Onsager's bound for Md

In atomic units and in the continuum, 101 electrons around a fixed charge 101 have H = Σ (pᵢ²/2 − 101/rᵢ) + Σ 1/rᵢⱼ, with 5050 pairs. Bound the lowest energy E.

Final and intermediate bounds are rounded outwards (lower ones down, upper ones up), with their coefficients rounded in the safe direction. Gaps and percentages come from the printed numbers.

1. Bare shells. The repulsion is positive and can be dropped. The levels −10201/(2n²), with 2n² places each, fill as 2, 8, 18, 32, 41, so E ≥ −(10201/2)·(2 + 8/4 + 18/9 + 32/16 + 41/25) ≥ −49170.

2. Screened shells. Let v = δ/(e^(δr) − 1). Lowering the centrifugal 1/r² to v² + δv makes −101v solvable (Eckart), with levels −(101/n − nδ/2)²/2 for all ℓ < n. Once n²δ ≥ 202 a level counts as 0, which is higher. Their filled sum is at least
S = −(101 − δ/2)² − 4(101/2 − δ)² − 9(101/3 − 3δ/2)² − 16(101/4 − 2δ)² − (41/2)(20.2 − 5δ/2)² = −49168.82 + 10201δ/2 − 1733δ²/8.
A cloud with potential Q(1/r − v) turns p²/2 − 101/r into Q/101 of the screened operator plus 1 − Q/101 of the bare one, and each is filled separately.

3. Onsager's inequality. The kernel (1 − e^(−μr))/r < 1/r is positive definite, and completing its square about a potential u(r)/r with u(0) = 0 gives Σ 1/rᵢⱼ ≥ Σ u(rᵢ)/rᵢ − ½∫(u′² + u″²/μ²)dr − 101μ/2. For u = Q(1 − rv) the integral term is Q²(δ + δ³/(5μ²))(15 − π²)/36, and (15 − π²)/36 < 1/7. The best μ/δ is near (4Q²/3535)^(1/3). The rows show the best Q from a scan of integers, and a few others.
Q = 50, μ = 1.4δ: E ≥ (50/101)S − (51/101)·49170 − (2500/7 + 2500/(35·1.4²) + 101·1.4/2)δ ≥ −49170 + 2060δ − 107.3δ², at least −39290 for δ = 9.6.
Q = 75, μ = 1.9δ: E ≥ (75/101)S − (26/101)·49170 − (5625/7 + 5625/(35·1.9²) + 101·1.9/2)δ ≥ −49170 + 2843δ − 160.9δ², at least −36620 for δ = 8.8.
Q = 101, μ = 2.3δ: E ≥ S − (10201/7 + 10201/(35·2.3²) + 101·2.3/2)δ ≥ −49170 + 3471δ − 216.7δ², at least −35280 for δ = 8.

4. A trial state. For this bound, take the filling 1s² 2p⁶ 2s² 3d¹⁰ 3s² 3p⁶ 4f¹⁴ 4s² 4p⁶ 4d¹⁰ 5g¹⁸ 5s² 5p⁶ 5d¹⁰ 5f⁵, which needn't be the atom's own. Average over determinants and drop exchange. By Newton's theorem each pair repels by at most ⟨1/r⟩ of its later member, so each subshell sees a point charge Z* and can be hydrogenic. Within a nodeless one there is a further factor 1 − C(4n, 2n)/16ⁿ, at most 5/8 for 1s, 0.73 for 2p, 0.78 for 3d, 0.81 for 4f and 0.83 for 5g. Some combination of hydrogenic 4f and 5f is orthogonal to the 4f already chosen, and serves as 5f with energy at most −Z*²/50; likewise for 2s, 3s, 3p, 4s, 4p, 4d, 5s, 5p and 5d.
1s²: Z* = 101 − 5/16 = 100.6875, energy −2·100.6875²/2 ≤ −10137
2p⁶: Z* = 101 − 2 − 2.5·0.73 = 97.175, energy −6·97.175²/8 ≤ −7082
2s²: Z* = 101 − 8 − 0.5 = 92.5, energy −2·92.5²/8 ≤ −2139
3d¹⁰: Z* = 101 − 10 − 4.5·0.78 = 87.49, energy −10·87.49²/18 ≤ −4252
3s²: Z* = 101 − 20 − 0.5 = 80.5, energy −2·80.5²/18 ≤ −720
3p⁶: Z* = 101 − 22 − 2.5 = 76.5, energy −6·76.5²/18 ≤ −1950
4f¹⁴: Z* = 101 − 28 − 6.5·0.81 = 67.735, energy −14·67.735²/32 ≤ −2007
4s²: Z* = 101 − 42 − 0.5 = 58.5, energy −2·58.5²/32 ≤ −213
4p⁶: Z* = 101 − 44 − 2.5 = 54.5, energy −6·54.5²/32 ≤ −556
4d¹⁰: Z* = 101 − 50 − 4.5 = 46.5, energy −10·46.5²/32 ≤ −675
5g¹⁸: Z* = 101 − 60 − 8.5·0.83 = 33.945, energy −18·33.945²/50 ≤ −414
5s²: Z* = 101 − 78 − 0.5 = 22.5, energy −2·22.5²/50 ≤ −20
5p⁶: Z* = 101 − 80 − 2.5 = 18.5, energy −6·18.5²/50 ≤ −41
5d¹⁰: Z* = 101 − 86 − 4.5 = 10.5, energy −10·10.5²/50 ≤ −22
5f⁵: Z* = 101 − 96 − 2 = 3, energy −5·3²/50 = −0.9
The sum is −30228.9, and rounding up, E ≤ −30220.

Result: −35280 ≤ E ≤ −30220. Relative to the trial state's total binding, 30220, the gaps are 62.7% (no repulsion) and 16.7% (Onsager). Screening with Q = 101 closes 73.3% of the first gap.

Uncertified slack: at Q = 101 and δ = 8 the true one-particle levels are 1s² −4705, 2s² −903, 2p⁶ −898, 3s² −235, 3p⁶ −230, 3d¹⁰ −219, 4s² −43, 4p⁶ −39, 4d¹⁰ −30, 4f¹⁴ −16, 5s² −0.020, with 39 left near zero. They sum to about −21488, against S ≈ −22229, so step 2 loses 741. A numerical mean field with exchange gives −32032, which is 1812 below the trial bound. That leaves 2507 of the gap 5060 to Onsager's step and that estimate's own error.